Density-matrix bounds for vinylsilylene (H₂CCHSiH) as it twists about C1–C2, (6e, 6o)

The model geometry is planar Cs, with these bond lengths in Å: Si–C1 1.89; C1–C2 1.35; Si–H1 1.53; C1–H2 1.09; C2–H3 1.09; C2–H4 1.09. Angles: Si–C1–C2 118°, H2–C1–C2 118°, H3–C2–C1 121°, H4–C2–C1 123°, H1–Si–C1 96°. Dihedrals: Si–C1–C2–H3 0°, H1–Si–C1–C2 180°. From there the two halves turn rigidly about C1–C2, until the dihedral Si–C1–C2–H3 is θ = 0°, 20°, 40°, 55°, 70°, 80° and 90°. At each point H is the Coulomb Hamiltonian of 6 electrons in the 6 natural orbitals of a singlet CASSCF/def2-SVP solution, with 12 inner orbitals kept full. This finite model is defined by its integrals in double precision, and its lower bounds say nothing about the continuum.

Orbitals at 0° (main atomic weights):
1: σ(C1–C2); C1 2p 35%, C2 2s 26%, C2 2p 22%
2: σ(C2–H3); C2 2p 51%, H3 1s 36%
3: π(C1–C2); C1 2p 49%, C2 2p 45%
4: π*(C1–C2); C2 2p 54%, C1 2p 43%
5: σ*(C2–H3); H3 1s 42%, C2 2s 30%
6: σ*(C1–C2); C2 2p 38%, C1 2p 24%, C1 2s 18%

E(θ) is H's lowest singlet eigenvalue, in millihartree (mEh) from −366.761 hartree. The correlation energy will mean its depth below the restricted Hartree–Fock solution of H that is reached from Φ, the closed-shell determinant of these orbitals with most weight in that state. How do the lower bounds hold up along this path, and do MP2 or coupled cluster fall below them?

Energy bounds are rounded outwards (lower ones down, upper ones up), and MP2, CCSD and CCSD(T) energies towards E. The bounds' gaps, and the percentages that follow, come from the printed numbers.

⟨H⟩ is linear in the one- and two-electron density matrices (the moments), so its minimum under conditions that every state obeys is a lower bound, here certified in interval arithmetic. The minimizing moments are called the optimum. With annihilators a, occupations n = a†a and their total N, ⟨B†B⟩ ≥ 0 for any linear combination B of monomials aa (D), a†a† (Q) or a†a (G). For aaa (T1) or a†aa (T2), the three-electron terms cancel in ⟨B†B + BB†⟩ ≥ 0. The moments are spin-invariant, and obey the sum rules ⟨X(N − 6)⟩ = ⟨XS_z⟩ = 0 for X = 1 or a†a.

Full CI gives the trial state Ψ, which is numerically exact, so the gaps below are the lower bounds' own slack.
θ | natural occupations | weight of Φ | correlation energy | E ≤
0° | 1.98 1.98 1.93 0.07 0.02 0.02 | 0.95 | 73.0 | −72.808
20° | 1.98 1.98 1.93 0.07 0.02 0.02 | 0.95 | 73.4 | −65.529
40° | 1.98 1.98 1.92 0.08 0.02 0.02 | 0.94 | 74.7 | −44.292
55° | 1.98 1.98 1.90 0.10 0.02 0.02 | 0.93 | 76.4 | −20.264
70° | 1.98 1.98 1.86 0.14 0.02 0.02 | 0.91 | 78.9 | 9.160
80° | 1.98 1.98 1.79 0.21 0.02 0.02 | 0.88 | 81.8 | 30.481
90° | 1.99 1.98 1.02 0.98 0.02 0.01 | 0.50 | 116 | 47.175

Lower bounds, with each gap as a share of the correlation energy:
θ | DQ | DQG | DQG+T1 | DQG+T1+T2
0° | −274 (276%) | −77.59 (6.6%) | −73.774 (1.3%) | −72.948 (0.19%)
20° | −265.5 (272%) | −70.40 (6.6%) | −66.500 (1.3%) | −65.668 (0.19%)
40° | −240.7 (263%) | −49.43 (6.9%) | −45.279 (1.3%) | −44.428 (0.18%)
55° | −211.3 (250%) | −25.75 (7.2%) | −21.273 (1.3%) | −20.395 (0.17%)
70° | −173.8 (232%) | 3.16 (7.6%) | 8.110 (1.3%) | 9.039 (0.15%)
80° | −144.1 (213%) | 24.00 (7.9%) | 29.373 (1.4%) | 30.370 (0.14%)
90° | −102.6 (129%) | 40.25 (6.0%) | 46.202 (0.84%) | 47.135 (0.034%)
mean seconds | 0.05 | 0.08 | 0.2 | 1.1

Next is the DQG optimum, uncertified. An eigenvalue is the least value of a condition's mean square over B with coefficients of norm 1 (– if above −10⁻⁵).
θ | DQG gap | largest difference from Ψ's occupations | T1 eigenvalue | T2 eigenvalue | gap closed by T1
0° | 4.782 | 0.0076 | −0.0035 | −0.0054 | 80%
20° | 4.871 | 0.0080 | −0.0036 | −0.0055 | 80%
40° | 5.138 | 0.0091 | −0.0037 | −0.0057 | 81%
55° | 5.486 | 0.011 | −0.0040 | −0.0062 | 82%
70° | 6.00 | 0.013 | −0.0041 | −0.0065 | 83%
80° | 6.481 | 0.013 | −0.0043 | −0.0067 | 83%
90° | 6.925 | 0.0033 | −0.0057 | −0.0093 | 86%

At 0°, Ψ has the leading weights |222000⟩ 0.948, |220200⟩ 0.029, |121101⟩ 0.0040 (digits are occupations of that point's natural orbitals, in order). The DQG optimum violates T2, for example on orbitals 1 [σ(C1–C2)], 2 [σ(C2–H3)], 4 [π*(C1–C2)], 5 [σ*(C2–H3)] and 6 [σ*(C1–C2)]. Take B₁ = a†₄↓a₆↑a₁↑ and B₂ = a†₄↓a₅↑a₂↑ (braces are anticommutators).
rounded mean of | Ψ | DQG
{B₁†, B₁} = n₁↑(1−n₄↓)n₆↑ + (1−n₁↑)n₄↓(1−n₆↑) = n₄↓ − n₁↑n₄↓ + n₁↑n₆↑ − n₄↓n₆↑ | 0.0045 | 0.0057
{B₂†, B₂} = n₂↑(1−n₄↓)n₅↑ + (1−n₂↑)n₄↓(1−n₅↑) | 0.0038 | 0.0013
{B₁†, B₂} = [(1−n₄↓) + n₄↓]a†₁↑a†₆↑a₅↑a₂↑ = a†₁↑a†₆↑a₅↑a₂↑ | 0.0037 | 0.0039
In the last column the cross term's size exceeds the Cauchy–Schwarz limit √(0.0057×0.0013) = 0.0027. For B = B₁ − 2B₂, ⟨B†B + BB†⟩ = 0.0057 + 4×0.0013 − 4×0.0039 = −0.0047, against 0.0049 in Ψ. Alone, this 2×2 block gives E ≥ −77.50, closing 1.9% of the gap.

That optimum also violates T1, for example on orbitals 2 [σ(C2–H3)], 5 [σ*(C2–H3)] and 6 [σ*(C1–C2)]. Take B₁ = a₆↓a₆↑a₂↑ and B₂ = a₆↑a₅↓a₂↑.
rounded mean of | Ψ | DQG
{B₁†, B₁} = n₂↑n₆↑n₆↓ + (1−n₂↑)(1−n₆↑)(1−n₆↓) = 1 − n₂↑ − n₆↑ − n₆↓ + n₂↑n₆↑ + n₂↑n₆↓ + n₆↑n₆↓ | 0.0063 | 0.0049
{B₂†, B₂} = n₂↑n₅↓n₆↑ + (1−n₂↑)(1−n₅↓)(1−n₆↑) | 0.0016 | 0.0006
{B₁†, B₂} = −[n₂↑n₆↑ − (1−n₂↑)(1−n₆↑)]a†₆↓a₅↓ = (1 − n₂↑ − n₆↑)a†₆↓a₅↓ | 0.0028 | 0.0030
In the last column the cross term's size exceeds the Cauchy–Schwarz limit √(0.0049×0.0006) = 0.0017. For B = B₁ − 2B₂, ⟨B†B + BB†⟩ = 0.0049 + 4×0.0006 − 4×0.0030 = −0.0047, against 0.0015 in Ψ. Alone, this 2×2 block gives E ≥ −77.55, closing 0.8% of the gap.

At 90°, where the DQG gap is largest in mEh, Ψ has the leading weights |222000⟩ 0.499, |220200⟩ 0.480, |211110⟩ 0.0040. The DQG optimum violates T2, for example on orbitals 2 [σ(C2–H3)], 3, 4 [mixed] and 5 [σ*(C2–H3)]. Take B₁ = a†₃↓a₄↑a₂↑ and B₂ = a†₂↓a₅↑a₂↑.
rounded mean of | Ψ | DQG
{B₁†, B₁} = n₂↑(1−n₃↓)n₄↑ + (1−n₂↑)n₃↓(1−n₄↑) = n₃↓ − n₂↑n₃↓ + n₂↑n₄↑ − n₃↓n₄↑ | 0.4872 | 0.4875
{B₂†, B₂} = n₂↑(1−n₂↓)n₅↑ + (1−n₂↑)n₂↓(1−n₅↑) | 0.0032 | 0.0008
{B₁†, B₂} = −[n₂↑ + (1−n₂↑)]a†₂↓a†₄↑a₅↑a₃↓ = −a†₂↓a†₄↑a₅↑a₃↓ | −0.0277 | −0.0340
In the last column the cross term's size exceeds the Cauchy–Schwarz limit √(0.4875×0.0008) = 0.0197. For B = B₁ + 10B₂, ⟨B†B + BB†⟩ = 0.4875 + 100×0.0008 − 20×0.0340 = −0.1125, against 0.2532 in Ψ. Alone, this 2×2 block gives E ≥ 40.47, closing 3.2% of the gap.

That optimum also violates T1, for example on orbitals 2 [σ(C2–H3)], 3, 4 [mixed] and 5 [σ*(C2–H3)]. Take B₁ = a₅↑a₃↓a₃↑ and B₂ = a₄↑a₃↑a₂↓.
rounded mean of | Ψ | DQG
{B₁†, B₁} = n₃↑n₃↓n₅↑ + (1−n₃↑)(1−n₃↓)(1−n₅↑) = 1 − n₃↑ − n₃↓ − n₅↑ + n₃↑n₃↓ + n₃↑n₅↑ + n₃↓n₅↑ | 0.4860 | 0.4872
{B₂†, B₂} = n₂↓n₃↑n₄↑ + (1−n₂↓)(1−n₃↑)(1−n₄↑) | 0.0043 | 0.0012
{B₁†, B₂} = −[n₃↑ + (1−n₃↑)]a†₃↓a†₅↑a₄↑a₂↓ = −a†₃↓a†₅↑a₄↑a₂↓ | −0.0277 | −0.0340
In the last column the cross term's size exceeds the Cauchy–Schwarz limit √(0.4872×0.0012) = 0.0242. For B = B₁ + 10B₂, ⟨B†B + BB†⟩ = 0.4872 + 100×0.0012 − 20×0.0340 = −0.0728, against 0.3620 in Ψ. Alone, this 2×2 block gives E ≥ 40.31, closing 0.9% of the gap.

MP2, CCSD (iterated from the CISD amplitudes) and CCSD(T) are floating-point values for the same H, on the restricted Hartree–Fock solution that Φ relaxes to. A value below a lower bound is marked with the first rung that shows it. Unmarked values lie above E.
θ | HOMO–LUMO gap (hartree) | MP2 | CCSD | CCSD(T)
0° | 0.63 | −55.8 | −72.40 | −72.59
20° | 0.61 | −48.1 | −65.11 | −65.31
40° | 0.58 | −25.6 | −43.83 | −44.06
55° | 0.53 | 0.3 | −19.73 | −20.02
70° | 0.47 | 33.2 | 9.87 | 9.40
80° | 0.42 | 59.5 | 31.43 | 30.646
90° | 0.29 | 118.8 | 47.47 | 31.5 < DQG
CCSD(T) is below this H's exact energy at 90°, by at least 47.135 − 31.5 = 15.635 mEh (13% of the correlation energy).

One point's lower bound and another's upper bound enclose E(90°) − E(0°), which the trial energies put at 119.983.
conditions | at least | at most | width over that
DQG | 40.25 − (−72.808) = 113.058 | 47.175 − (−77.59) = 124.765 | 9.8%
DQG+T1 | 46.202 − (−72.808) = 119.01 | 47.175 − (−73.774) = 120.949 | 1.6%
DQG+T1+T2 | 47.135 − (−72.808) = 119.943 | 47.175 − (−72.948) = 120.123 | 0.15%
DQG proves that 0° is the lowest of these points in this orbital space, whereas DQ cannot rule out 20°, 40°, 55°, 70°, 80° or 90°.